Casimir bounds for Cr₁₂ as a 12-site fragment of the honeycomb lattice

All 12 sites are Cr³⁺ (s = 3/2). H = Σ J Sᵢ·Sⱼ over 11 bonds (model values, cm⁻¹):
J = 20 on 2–4, 4–5, 8–9, 9–11
J = 16 on 1–2, 3–5, 4–6, 6–7, 7–9, 8–10, 11–12
Bound E₀, the lowest of its 1.7×10⁷ energies, by splitting H into solvable pieces.

Bounds are rounded outwards (lower ones down, upper ones up). Gaps, the slack and its shares come from the printed numbers.

If H is a sum of pieces, E₀ is at least the sum of their lowest eigenvalues. S(A) sums the spins on the sites A, so S(A)² = Σ s(s+1) + 2Σ Sᵢ·Sⱼ. Two such spins of sizes a and b, coupled to c (written a ⊗ b → c), have S(A)·S(B) = [c(c+1) − a(a+1) − b(b+1)]/2. Images are under the 8 symmetries generated by (8 11)(10 12), (1 3)(2 5) and (1 10)(2 8)(3 12)(4 9)(5 11)(6 7).

Minimizing each bond, E₀ ≥ −7×16×(3/2)×(3/2 + 1) − 4×20×(3/2)×(3/2 + 1) = −720. That would need S₄·S(2,5,6) = −3×3.75 = −11.25, below its minimum −8.25.

A star is a site with some of its neighbours. A linear program shares the couplings among stars:
  16 S₂·S(1,4) ≥ −16×(3/2)×(3 + 1) = −96; likewise S₅·S(3,4), S₈·S(9,10) and S₁₁·S(9,12)
  4 S₄·S(2,6) ≥ −4×(3/2)×(3 + 1) = −24; likewise S₄·S(5,6), S₉·S(7,8) and S₉·S(7,11)
  8 S₆·S(4,7) ≥ −8×(3/2)×(3 + 1) = −48; likewise S₇·S(6,9)
Pairs in several pieces get their full J: 16 + 4 = 20 on 2–4; 8 + 2×4 = 16 on 4–6; 2×8 = 16 on 6–7 (and pairs equivalent by symmetry). So E₀ ≥ −4×96 − 4×24 − 2×48 = −576.

Any state's mean energy bounds E₀ from above. A collinear state with 2, 5, 6, 9, 10, 12 down satisfies every bond and gives −4×45 − 7×36 = −432. In a coupled state Sᵢ acts as gᵢS(A) (projection theorem), with g = 1 at first. Joining A to B adds the energy K times the product S(A)·S(B), where K = Σ J gᵢgⱼ over the bonds between them:
  Align S(1,4) to 3: g = 1/2.
  Align S(9,10) to 3: g = 1/2.
  S(1,4) with S₂, 3 ⊗ 3/2 → 3/2: product (3.75 − 12 − 3.75)/2 = −6, K = 16×(1/2) + 20×(1/2) = 18, energy −108; g scales by (12 − 6)/3.75 = 8/5 and −3/5.
  S(1,2,4) with S₃, 3/2 ⊗ 3/2 → 3: product (12 − 3.75 − 3.75)/2 = 2.25, K = 0, energy 0; g scales by 1/2 and 1/2.
  S₈ with S(9,10), 3/2 ⊗ 3 → 3/2: product (3.75 − 3.75 − 12)/2 = −6, K = 20×(1/2) + 16×(1/2) = 18, energy −108; g scales by (3.75 − 6)/3.75 = −3/5 and 8/5.
  S(1,2,3,4) with S₅, 3 ⊗ 3/2 → 3/2: product (3.75 − 12 − 3.75)/2 = −6, K = 16×(1/2) + 20×(2/5) = 16, energy −96; g scales by (12 − 6)/3.75 = 8/5 and −3/5.
  S(1…5) with S₇, 3/2 ⊗ 3/2 → 3: product (12 − 3.75 − 3.75)/2 = 2.25, K = 0, energy 0; g scales by 1/2 and 1/2.
  S(8,9,10) with S₁₂, 3/2 ⊗ 3/2 → 3: product (12 − 3.75 − 3.75)/2 = 2.25, K = 0, energy 0; g scales by 1/2 and 1/2.
  S(8,9,10,12) with S₁₁, 3 ⊗ 3/2 → 3/2: product (3.75 − 12 − 3.75)/2 = −6, K = 20×(2/5) + 16×(1/2) = 16, energy −96; g scales by (12 − 6)/3.75 = 8/5 and −3/5.
  S₆ with S(8…12), 3/2 ⊗ 3/2 → 3: product (12 − 3.75 − 3.75)/2 = 2.25, K = 0, energy 0; g scales by 1/2 and 1/2.
  S(1…5,7) with S(6,8…12), 3 ⊗ 3 → 0: product (0 − 12 − 12)/2 = −12, K = 2×16×(8/25)×(1/2) + 16×(1/2)×(1/2) = 9.12, energy −109.44.
So E₀ ≤ −2×108 − 2×96 − 109.44 = −517.44, with S = 0.

method | certified E₀ | relative gap to −540.43
11 bonds | ≥ −720.00 | 33%
+ 14 stars | ≥ −576.00 | 6.6%
+ mixtures of S(A)², S(B)², S(A)·S(B) on pairs, ≤ 6 connected sites, stars or bicliques (<0.1 s) | ≥ −576.00 | 6.6%
SDP, ⟨O†O⟩ ≥ 0 for O linear in the spins (19 moments, <0.1 s) | ≥ −720.01 | 33%
SDP, O quadratic (441 moments, 0.4 s) | ≥ −543.40 | 0.55%
collinear | ≤ −432.00 | 20%
coupled | ≤ −517.44 | 4.3%
matrix-product state (57 multiplets kept, S = 0, 1 s) | ≤ −540.43 | 0

Uncertified ⟨Sᵢ·Sⱼ⟩, averaged over images, in the matrix-product state (coupled state in brackets): −3.18 (−3.00) on 1–2, −2.60 (−2.70) on 2–4, −2.57 (−1.92) on 4–6, −2.90 (−3.00) on 6–7. The last split's slack, −540.43 + 576 = 35.57, divides among its pieces by how far their means in that state (from unrounded correlations) exceed their minima:
piece | mean | minimum | share with images
16 S₂·S(1,4) | −92.5 | −96 | 39%
4 S₄·S(2,6) | −20.7 | −24 | 37%
8 S₆·S(4,7) | −43.8 | −48 | 24%